Closed-form bounds for a C₂₂H₁₆ hydrocarbon with four hexagons in the Hubbard model

The molecule is C₂₂H₁₆, with the SMILES C=C1C=CC=C2C1=CC(=CC1=CC=CC=C1)C1=CC=CC=C12. Its 22 carbons, numbered in that order, have one π orbital each, and the 25 bonds are 1–2–…–16, 17–18–19–20–21–22, 2–7, 6–22, 9–17, 11–16 and 17–22. The Hamiltonian is H = −t Σ hᵢⱼ + U Σ nᵢ↑nᵢ↓, where hᵢⱼ = Σσ (c†ᵢσ cⱼσ + h.c.) hops along a bond. Here t = 1 and U = 12, so energies are in units of t.

We bracket E₀, the lowest energy of this finite lattice model with 22 π electrons, from the bond graph and its spectrum. Working figures are rounded, while bounds come from interval arithmetic.

Bounds are rounded outwards (lower ones down, upper ones up), and working figures to the nearest. Gaps and percentages come from the printed bounds, and a percentage after “at least” is rounded down.

The graph is bipartite, with the 11 atoms 1, 3, 5, 7, 9, 11, 13, 15, 18, 20 and 22 on one sublattice and 11 on the other, so by Lieb's theorem the ground state has spin 0. Its adjacency matrix A has no zero eigenvalues, and the eigenvalues are ±x, where y = x² solves y¹¹ − 25y¹⁰ + 265y⁹ − … − 16 = 0. So x = 2.50023, 2.14834, 2.01494, 1.68002, 1.41421, 1.27252, 1.13616, 1, 0.86994, 0.74605 and 0.16578. Dropping the repulsion gives E₀ ≥ −2Σx ≥ −29.897.

At half filling the repulsion equals 6Σ(nᵢ − 1)². Shared equally among each atom's bonds, it leaves 25 dimers, whose lowest states are singlets at w/2 − √(w²/4 + 4), with w the mean of 12/degree over the two ends.

degrees | bonds | w | energy ≥
1 and 3 | 1 | 8 | −0.4722
2 and 2 | 9 | 6 | −0.6056
2 and 3 | 10 | 5 | −0.7016
3 and 3 | 5 | 4 | −0.8285

These add up to −17.0811. Give each atom all of its repulsion and half of each hop. Its d neighbours act as one orbital with hopping √d/2, so that star's lowest energy is 3 − √(9 + d). With one of degree 1, 14 of degree 2 and seven of degree 3, E₀ ≥ −0.1623 − 14×0.3167 − 7×0.4642 = −7.8455.

Langer and Mattis's bound splits H − 66 by spin, into two copies of Tσ + 3Σsᵢ(nᵢσ − ½), where Tσ is one spin's hopping and sᵢ = 2nᵢ,−σ − 1 = ±1 is conserved. With s the diagonal matrix of those signs, each is at least −½tr√(A² + 9 − 3(As + sA)). Changing sign on one sublattice reverses only the last term, so by concavity it can be dropped:
E₀ ≥ 66 − tr√(A² + 9) ≈ 66 − 2(3.9053 + 3.6899 + 3.6139 + 3.4384 + 3.3166 + 3.2587 + 3.2079 + 3.1623 + 3.1236 + 3.0914 + 3.0046) = −7.6252, and the certified bound is E₀ ≥ −7.626.

For upper bounds, let the two spins fill the negative levels of −A with opposite staggered potentials ±Δ. At Δ = 5.8, with ω = √(x² + Δ²), each eigenvalue ±x contributes −x²/ω to the hopping energy and Δ/ω to the total staggered moment.

x | eigenvalues | ω | x²/ω | Δ/ω
2.50023 | 2 | 6.31594 | 0.98974 | 0.91831
2.14834 | 2 | 6.18509 | 0.74621 | 0.93774
2.01494 | 2 | 6.14003 | 0.66123 | 0.94462
1.68002 | 2 | 6.03842 | 0.46742 | 0.96052
1.41421 | 2 | 5.96992 | 0.33501 | 0.97154
1.27252 | 2 | 5.93795 | 0.27270 | 0.97677
1.13616 | 2 | 5.91023 | 0.21841 | 0.98135
1.00000 | 2 | 5.88558 | 0.16991 | 0.98546
0.86994 | 2 | 5.86488 | 0.12904 | 0.98894
0.74605 | 2 | 5.84779 | 0.09518 | 0.99183
0.16578 | 2 | 5.80237 | 0.00474 | 0.99959

The hopping energy is −8.17918, and the moment per atom is m = 0.968788. Each atom's double occupancy is (1 − mᵢ²)/4, and uneven moments only lower the total, so this spin-density wave's repulsion is at most 66(1 − m²) ≈ 4.05569, and E₀ ≤ −4.123. A self-consistent unrestricted determinant reaches −4.126, with |n↑ − n↓| = 0.99 (1), 0.97 (3, 4, 5, 8, 10, 12, 13, 14, 15, 16, 18, 19, 20, 21) and 0.96 (2, 6, 7, 9, 11, 17, 22) on the atoms in brackets.

A product of singlets puts the six-electron ground state on the hexagons {2, 3, 4, 5, 6, 7}, {11, 12, 13, 14, 15, 16} and {17, 18, 19, 20, 21, 22} (at most −1.3998 each) and the two-electron one on 8–9 (6 − √40 = −0.3246), and leaves one electron on each of atoms 1 and 10. The other six bonds average to zero, so E₀ ≤ −4.523.

With the product of singlets, −7.626 ≤ E₀ ≤ −4.523, a gap of 69% of that state's binding energy from separate atoms. A matrix-product state of bond dimension 200 reaches −5.414, so at least 28% of that gap is on the upper side. The ground state is also a trial state at any other U′, with energy E₀ + (U′ − 12)D, where D = Σ⟨nᵢ↑nᵢ↓⟩. Langer and Mattis's bound is −12.201 at U′ = 6.5 and −3.446 at U′ = 28.5, so (−3.446 + 5.414)/16.5 ≤ D ≤ (−5.414 + 12.201)/5.5. The mean double occupancy D/22 therefore lies between 0.005 and 0.057.